Effective mass along ∇x from the ground state's density, in a hexagonal lattice with plane group p6

In the infinite continuum, H = −∇² + (∇²√ρ)/√ρ has ground state √ρ, where

ρ = 1 + 0.1 C₁ + 0.15 C₂ + 0.2 C₃
C₁ = cos x + cos y + cos(x − y)
C₂ = cos 2x + cos 2y + cos(2x − 2y)
C₃ = cos(3x − 2y) + cos(2x + y) + cos(x − 3y)

The coordinates are the phases of the reciprocal basis vectors, in which ∇² = ∂x² + ∂x∂y + ∂y². For small k along ∇x the lowest band is φ|k|². Bound φ = m/m*, which is also a mean-field condensate's superfluid fraction at this density.

Bounds are rounded outwards (lower ones down, upper ones up). Percentages come from the printed numbers.

For periodic u, the state √ρ exp(iκ(x + u)) has energy κ²J, where J = ⟨ρ|∇(x + u)|²⟩ is a mean over the cell. The best u is exact to order κ², so φ = min J. Subdivision and a term-by-term estimate prove 0.32 ≤ ρ ≤ 2.35, so φ ≥ 0.32. By Cauchy–Schwarz, any conserved current also gives a lower bound. A uniform one gives φ ≥ 1/⟨1/ρ⟩ ≥ 0.89. At fixed x, ρ averages to 1 + 0.1 cos x + 0.15 cos 2x, so the best u(x) gives the harmonic mean of that, φ ≤ 0.985.

Any u has a residual r = ∇·ρ∇(x + u), and correcting it would lower J by exactly ⟨r (−∇·ρ∇)⁻¹ r⟩. Replacing ρ there by its extremes puts the minimum between J − R/0.32 and J − R/2.35, where R = ⟨r (−∇²)⁻¹ r⟩. These 35 waves are needed, with −∇²f = tf:

wave | t | mean square
f₁ = sin x | 1 | 1/2
f₂ = sin(x − y) | 1 | 1/2
f₃ = sin y | 1 | 1/2
f₄ = sin 2x | 4 | 1/2
f₅ = sin(2x − 2y) | 4 | 1/2
f₆ = sin 2y | 4 | 1/2
f₇ = sin(3x − 2y) | 7 | 1/2
f₈ = sin(2x + y) | 7 | 1/2
f₉ = sin(x − 3y) | 7 | 1/2
f₁₀ = sin(2x − y) | 3 | 1/2
f₁₁ = sin(x + y) | 3 | 1/2
f₁₂ = sin(x − 2y) | 3 | 1/2
f₁₃ = sin(3x − y) | 7 | 1/2
f₁₄ = sin(2x − 3y) | 7 | 1/2
f₁₅ = sin(x + 2y) | 7 | 1/2
f₁₆ = sin 3x | 9 | 1/2
f₁₇ = sin(3x − 3y) | 9 | 1/2
f₁₈ = sin 3y | 9 | 1/2
f₁₉ = sin(4x − 2y) | 12 | 1/2
f₂₀ = sin(2x + 2y) | 12 | 1/2
f₂₁ = sin(4x − y) | 13 | 1/2
f₂₂ = sin(4x − 3y) | 13 | 1/2
f₂₃ = sin(3x + y) | 13 | 1/2
f₂₄ = sin(3x − 4y) | 13 | 1/2
f₂₅ = sin(x + 3y) | 13 | 1/2
f₂₆ = sin 4x | 16 | 1/2
f₂₇ = sin(5x − 2y) | 19 | 1/2
f₂₈ = sin(2x + 3y) | 19 | 1/2
f₂₉ = sin(5x − y) | 21 | 1/2
f₃₀ = sin(5x − 4y) | 21 | 1/2
f₃₁ = sin(4x + y) | 21 | 1/2
f₃₂ = sin(4x − 5y) | 21 | 1/2
f₃₃ = sin(x + 4y) | 21 | 1/2
f₃₄ = sin(6x − 4y) | 28 | 1/2
f₃₅ = sin(4x + 2y) | 28 | 1/2

∇x·∇C₁ = −f₁ − 0.5 f₂ − 0.5 f₃, ∇x·∇C₂ = −2 f₄ − f₅ − f₆ and ∇x·∇C₃ = −2 f₇ − 2.5 f₈ + 0.5 f₉. So u = 0 has r = −0.1 f₁ − 0.05 f₂ − 0.05 f₃ − 0.3 f₄ − 0.15 f₅ − 0.15 f₆ − 0.4 f₇ − 0.5 f₈ + 0.1 f₉ and R = 0.1²×(1/2)/1 + 0.05²×(1/2)/1 + 0.05²×(1/2)/1 + 0.3²×(1/2)/4 + 0.15²×(1/2)/4 + 0.15²×(1/2)/4 + 0.4²×(1/2)/7 + 0.5²×(1/2)/7 + 0.1²×(1/2)/7 ≈ 0.05438, giving 0.830 ≤ φ ≤ 0.977, which gains nothing from below. Next vary u in f₁, f₄, f₇ and f₈.

−∇·(C₁∇f₁) = (1/4) f₂ + (1/4) f₃ + f₄ + (3/4) f₁₀ + (3/4) f₁₁
−∇·(C₂∇f₁) = (1/2) f₁ + f₇ + f₁₅ + (3/2) f₁₆
−∇·(C₃∇f₁) = (1/2) f₅ + (3/4) f₁₁ + (1/4) f₁₄ + (3/4) f₁₈ + (3/2) f₁₉ + (7/4) f₂₃
−∇·(C₁∇f₄) = f₁ + (5/2) f₈ + (3/2) f₁₀ + (3/2) f₁₁ + (5/2) f₁₃ + 3 f₁₆
−∇·(C₂∇f₄) = f₅ + f₆ + 3 f₁₉ + 3 f₂₀ + 4 f₂₆
−∇·(C₃∇f₄) = (1/2) f₃ + (3/2) f₁₇ + (5/2) f₂₅ + 4 f₂₇ + (9/2) f₃₁
−∇·(C₁∇f₇) = (5/2) f₅ + (9/4) f₁₀ + (13/4) f₁₃ + (15/4) f₁₇ + (9/2) f₁₉ + (19/4) f₂₂
−∇·(C₂∇f₇) = f₁ + (3/2) f₁₂ + 3 f₁₆ + 4 f₂₄ + (11/2) f₂₇ + 6 f₃₀
−∇·(C₃∇f₇) = (7/4) f₈ + (7/4) f₉ + (21/4) f₂₉ + (21/4) f₃₂ + 7 f₃₄
−∇·(C₁∇f₈) = (5/2) f₄ + (9/4) f₁₁ + (13/4) f₁₅ + (15/4) f₁₆ + (9/2) f₂₀ + (19/4) f₂₃
−∇·(C₂∇f₈) = f₃ + (3/2) f₁₀ + 3 f₁₈ + 4 f₂₁ + (11/2) f₂₈ + 6 f₃₁
−∇·(C₃∇f₈) = (7/4) f₇ − (7/4) f₉ + (21/4) f₂₉ + (21/4) f₃₃ + 7 f₃₅

With coefficients c₁, c₄, c₇ and c₈, J = 1 + 0.1 c₁ + 0.3 c₄ + 0.4 c₇ + 0.5 c₈ + 0.5375 c₁² + 0.1 c₁c₄ + 0.15 c₁c₇ + 2 c₄² + 0.25 c₄c₈ + 3.5 c₇² + 0.35 c₇c₈ + 3.5 c₈². Near its minimum, u = −0.079 f₁ − 0.069 f₄ − 0.052 f₇ − 0.066 f₈ has J ≈ 0.9587 and
r = −0.000375 f₁ − 0.048025 f₂ − 0.031225 f₃ + 0.0004 f₄ − 0.11875 f₅ − 0.13965 f₆ − 0.00105 f₇ − 0.00255 f₈ + 0.0951 f₉ + 0.042825 f₁₀ + 0.042975 f₁₁ + 0.0117 f₁₂ + 0.03415 f₁₃ + 0.00395 f₁₄ + 0.0333 f₁₅ + 0.086625 f₁₆ + 0.0402 f₁₇ + 0.04155 f₁₈ + 0.07815 f₁₉ + 0.06075 f₂₀ + 0.0396 f₂₁ + 0.0247 f₂₂ + 0.059 f₂₃ + 0.0312 f₂₄ + 0.0345 f₂₅ + 0.0414 f₂₆ + 0.0981 f₂₇ + 0.05445 f₂₈ + 0.1239 f₂₉ + 0.0468 f₃₀ + 0.1215 f₃₁ + 0.0546 f₃₂ + 0.0693 f₃₃ + 0.0728 f₃₄ + 0.0924 f₃₅.
Then R ≈ 0.0102 (its largest parts being 24% from f₆, 17% from f₅ and 11% from f₂), so 0.926 ≤ φ ≤ 0.955. The best u has the symmetry of ∇x·∇ρ, and all such waves up to a cutoff give:

symmetrized waves in u | J ≤ | φ ≥ | φ ≤ | width/(1 − φ) | time
15 with t ≤ 7 | 0.9510 | 0.9399 | 0.9495 | 18% | 0.8 ms
36 with t ≤ 19 | 0.9490 | 0.9449 | 0.9485 | 6.9% | 17 ms
81 with t ≤ 43 | 0.94760 | 0.94745 | 0.94758 | 0.25% | 1 ms
180 with t ≤ 97 | 0.9475440 | 0.9475418 | 0.9475437 | 0.0036% | 19 ms
384 with t ≤ 211 | 0.94754311 | 0.94754309 | 0.94754311 | 3.8×10⁻⁵% | 39 ms

So 1.05536095 ≤ m*/m ≤ 1.05536098. Second order in ρ − 1 gives 1 − 0.05438, which is provably too low, by about 3.7% of 1 − φ.

Changing the modulation gives:

ρ | second order | certified φ
1 + 0.05 C₁ + 0.075 C₂ + 0.1 C₃ | 0.9864 | [0.9869, 0.9870]
1 − 0.05 C₁ − 0.075 C₂ − 0.1 C₃ | 0.9864 | [0.9846, 0.9847]
1 + 0.15 C₂ + 0.2 C₃ | 0.9531 | [0.9524, 0.9525]
1 + 0.1 C₁ + 0.2 C₃ | 0.9625 | [0.9619, 0.9620]
1 + 0.1 C₁ + 0.15 C₂ | 0.9756 | [0.9771, 0.9772]